Bounds on the strength of the ¹A₁ → ¹B₁ line of FBO

FBO is linear, in the order F–B–O along z. It has F–B = 1.29 Å and B–O = 1.21 Å. Ĥ is the Coulomb Hamiltonian of 16 electrons (6 more are frozen) in 11 orbitals: 4σ² 5σ² 6σ² 1π⁴ 7σ² 2π⁴ of Hartree–Fock (RHF) in cc-pVDZ, and the lowest 3 of the 4 virtual combinations closest to the STO-3G space. Its rounded integrals define a finite-basis problem, not the continuum one. Energies are in mEh, with totals counted from E(RHF) = −199.082 Eh. The Fock levels are 4σ −1704 (84% on F), 5σ −1337 (72% on O), 6σ −846 (86% on F), 1π −759 (89% on F), 7σ −633 (89% on O), 2π −518 (77% on O), 3π 309 (72% on B) and 8σ 364 (69% on B). Percentages are uncertified weights of orbitals on atoms and, below, of vectors in excitations i → a of the RHF determinant (only the largest are listed). The active orbitals are then relaxed to minimize the mean energy of the two states below (CASSCF), and keep their names.

ψ₀ is the lowest of 2377 ¹A₁ states and ψ₁ the lowest of 2250 ¹B₁ states (in C₂v), ω above it. In the full point group, either may be one component of a degenerate level. Bound T = |⟨ψ₁|Σx|ψ₀⟩|, with the sum over electrons, in bohr, and this component's oscillator strength f = ⅔ωT² (ω in Eh), given sharp floors under the next level of each symmetry. The trial pairs φ₀, φ₁ start from the determinant with RHF's occupations and its best combination of single excitations (rank 0/1), and are improved by configuration interaction up to the given excitation ranks. Bounds are rounded outwards. Widths are taken from the printed bounds; other table entries, intermediate steps and diagnostics use unrounded values.

As an exception, the bounds on f come from the printed ones on T and ω. The sines s₀ and s₁ and the margin e are rounded up.

ψ₁ is 91% 2π → 8σ and 4.6% 2π² → 3π 8σ. The second levels, rounded down and proved by untimed Cholesky factorizations, are β = 332 for ¹A₁ (86% 7σ → 8σ) and 452 for ¹B₁ (80% 1π → 8σ). Filling the highest eigenvalues of x in these orbitals, 1.3, 0.63, 0.55, 0, 0, 0, 0 and 0, with 16 electrons gives ‖Σx‖ ≤ 5.0.

A trial state with mean energy E and spread σ is within an angle tan θ ≤ σ/(β − E) of its target; call the resulting sines s₀ and s₁. Let t = |⟨φ₁|Σx|φ₀⟩|, and let Δ_j = √(‖Σx φ_j‖² − t²) be the size of whatever else the operator makes of φ_j. Splitting each ψ along and across its φ, Cauchy–Schwarz puts T within e = s₁Δ₀ + s₀Δ₁ + s₀s₁‖Σx‖ of t cos θ₀ cos θ₁.

At rank 4/5, tan θ₀ ≤ 27.01/(332 + 82.85) and tan θ₁ ≤ 7.547/(452 − 247.81), so s₀ = 0.0650 and s₁ = 0.0370. There t = 0.5992, Δ₀ = 0.886 (40% 1π → 8σ and 33% 7σ → 3π) and Δ₁ = 1.33 (37% 2π → 3π and 22% 5σ → 8σ). So e = 0.0370×0.886 + 0.0650×1.33 + 0.0650×0.0370×5.0 ≈ 0.132, and T lies between 0.9972×0.5992 − e and 0.5992 + e, in [0.46, 0.74]. Temple's corrections σ²/(β − E) are 1.76 and 0.279, which put ω in [330.3, 332.5] about E₁ − E₀ = 330.66.
trial pair | dimensions | ms | t | Δ₀ | Δ₁ | s₀ | s₁ | T | ω | f
rank 0/1 | 1/6 | 0.6 | 0.5964 | 0.843 | 1.53 | 0.769 | 0.970 | [0, 6.4] | [−1220, 816] | ≤ 23
rank 2/3 | 97/428 | 19 | 0.6028 | 0.884 | 1.33 | 0.287 | 0.502 | [0, 2.2] | [264, 369] | [0, 1.2]
rank 3/4 | 449/1206 | 360 | 0.5983 | 0.883 | 1.33 | 0.205 | 0.158 | [0, 1.2] | [323, 347] | [0, 0.34]
rank 4/5 | 1281/1962 | 1800 | 0.5992 | 0.886 | 1.33 | 0.0650 | 0.0370 | [0.46, 0.74] | [330.3, 332.5] | [0.046, 0.122]
rank 5/6 | 2049/2250 | 4700 | 0.5992 | 0.886 | 1.33 | 0.0110 | <10⁻⁷ | [0.584, 0.614] | [330.816, 330.866] | [0.0752, 0.0832]

At rank 4/5, 66% of e comes from the lower state's angle alone; the upper state is 204 below its β, and the lower one 415. At rank 5/6, where one trial state is all but exact, T's interval, of first order in the errors, is 5.0% of its middle wide, while ω's, of second order, is 0.015%. This space has no diffuse or outer correlating orbitals, so the real line can lie far from the model's. The starting pair gives f = 0.0822, inside the enclosure.

Varying B–O, with new orbitals, rank 5/6 gives:
B–O | upper state | s₀ | s₁ | T | ω
1.10 Å | 90% 2π → 8σ | 0.00892 | <10⁻⁷ | [0.524, 0.548] | [368.170, 368.206]
1.21 Å | 91% 2π → 8σ | 0.0110 | <10⁻⁷ | [0.584, 0.614] | [330.816, 330.866]
1.40 Å | 91% 2π → 8σ | 0.0164 | <10⁻⁷ | [0.572, 0.617] | [270.264, 270.364]
1.60 Å | 90% 2π → 8σ | 0.0251 | <10⁻⁷ | [0.463, 0.531] | [210.36, 210.57]
1.90 Å | 83% 2π → 8σ | 0.0352 | <10⁻⁷ | [0.275, 0.371] | [121.64, 121.90]

The energy ω falls at each step from 1.10 Å to 1.90 Å.